CH₃ torsion in ethyl isocyanate: the A–E splitting

The CH₃ group of ethyl isocyanate (SMILES CCN=C=O), with the dihedral C–C–N–C near 180°, turns about its C–C bond. In cm⁻¹, on 2π-periodic functions,

H = −6.13 d²/dφ² + V, V = 1279(1 − cos 3φ)/2 − 10(1 − cos 6φ)/2.

V was fitted to MP2/def2-TZVP energies along a relaxed scan, and F = 6.13 comes from the reduced moment of inertia; the rounded numbers define H.

H mixes the waves exp(imφ) only within a class of m modulo 3. Let E_A and E_E be the lowest levels for m ≡ 0 and m ≡ 1, and bound δ = E_E − E_A. All claims are about this model, not about experiment.

Bounds, including derived ones, are rounded outwards (lower ones down, upper ones up). Widths, ratios and the difference of two Ritz values come from the printed numbers.

With c = cos 3φ, V = 629.5 − 639.5c + 10c² ≥ 0. The positive function exp(bc) has local energy Hψ/ψ = V + 55.17(bc − b²(1 − c²)). At b = 2.25 that is 350.2019 − 515.3675c + 289.2981c², least at c = 0.891, so by Barta's inequality both levels are at least 120.67.

In plane waves the diagonal is 6.13m² + 634.5, and m is coupled to m ± 3 by −319.75 and to m ± 6 by 2.5. For E_E keep the 5 waves m = −5, −2, 1, 4, 7, whose diagonal entries are 787.75, 659.02, 640.63, 732.58, 934.87. The lowest eigenvector of this block is about (0.273, 0.557, 0.631, 0.432, 0.172), and gives E_E ≤ 141.6.

Since V ≥ 0 and E_E ≤ 141.6, on the omitted waves H − E_E is at least the diagonal matrix 6.13m² − 141.6, which is 250.72 at m = −8, 471.4 at m = 10, 600.13 at m = −11 and 894.37 at m = 13, and larger beyond. Eliminating them (a Schur complement) therefore takes at most Σₘ H_am H_mb/(6.13m² − 141.6) from the block, as a matrix in a and b. The corners lose 319.75²/250.72 + 2.5²/600.13 = 407.80 at m = −5 and 319.75²/471.4 + 2.5²/894.37 = 216.89 at m = 7; the off-diagonal entries beside them lose −3.19 and −1.70, and the diagonal loses 0.0249 at m = −2 and 0.0133 at m = 4. With 68.9 subtracted from its diagonal, the lowered block has the positive pivots 311.1, 267.9, 196.2, 152.0, 0.52. So E_E ≥ 68.9.

Keeping more waves of least |m| in each class gives (fewer than 3 do not bound δ, and are left out):

waves | E_A | E_E | δ | width/final δ | time
3 | [−9170, 211] | ≤ 215.1 | no bound | – | 5 ms
5 | [99.3, 139.3] | [68.9, 141.6] | [−71, 43] | 9300000 | 20 ms
7 | [126.6, 128.5] | [125.9, 128.9] | [−2.6, 2.3] | 400000 | 30 ms
9 | [127.472, 127.532] | [127.45, 127.56] | [−0.09, 0.09] | 15000 | 40 ms
11 | [127.4919, 127.4931] | [127.4916, 127.4940] | [−0.0015, 0.0021] | 290 | 60 ms
13 | [127.492261, 127.492273] | [127.492269, 127.492299] | [−0.4×10⁻⁵, 3.8×10⁻⁵] | 3.4 | 90 ms
15 | [127.492263302, 127.492263378] | [127.49227556, 127.49227579] | [1.218×10⁻⁵, 1.249×10⁻⁵] | 0.025 | 100 ms
17 | [127.49226331374, 127.49226331404] | [127.4922755994, 127.4922756005] | [1.22853×10⁻⁵, 1.22868×10⁻⁵] | 0.00012 | 200 ms
19 | [127.49226331378, 127.49226331379] | [127.49227559955, 127.49227559956] | [1.228576×10⁻⁵, 1.228578×10⁻⁵] | 1.6×10⁻⁶ | 300 ms

With 3 waves the omitted floor, 153.25 at |m| = 5, is not above the rounded upper bound 215.1, so E_E has no Schur bound. Barta's bound misses E_A by 6.8, or 550000 times δ, and the Schur bound overtakes it with 7 waves. The two levels' brackets separate with 15 waves. The difference of two Ritz values is no bound: with 13 waves it is 2.6×10⁻⁵. For ethyl isocyanate the splitting is 368.31 to 368.32 kHz, 2.00×10⁻⁶ of the free rotor's value 6.13 cm⁻¹.

Changing one thing at a time:

change | waves | E_A | δ | lower end/1.228576×10⁻⁵
CD₃ (F = 3.43) | 23 | [95.994, 95.995] | [1.692×10⁻⁸, 1.693×10⁻⁸] | 0.00138
CT₃ (F = 2.51) | 27 | [82.344, 82.345] | [2.074×10⁻¹⁰, 2.075×10⁻¹⁰] | 1.69×10⁻⁵
cos 6φ term dropped | 19 | [129.27, 129.28] | [1.14967×10⁻⁵, 1.14968×10⁻⁵] | 0.936
coefficient 1279 lowered to 1100 | 17 | [117.72, 117.73] | [4.437×10⁻⁵, 4.438×10⁻⁵] | 3.61
coefficient 1279 raised to 1500 | 19 | [138.63, 138.64] | [2.804×10⁻⁶, 2.805×10⁻⁶] | 0.228

Without the term in cos 6φ H is Mathieu's operator with q = 1279/55.17 ≈ 23.1829. The deep-well formula 331.02·√(2/π)·q^(3/4)·exp(−4√q) gives 1.206×10⁻⁵, which is 1.05 times the certified 1.14967×10⁻⁵.

Gaps and ratios use the printed bounds unless stated. Intermediate decimals and uncertified values are each rounded from full precision. The final splitting is the row with 19 waves.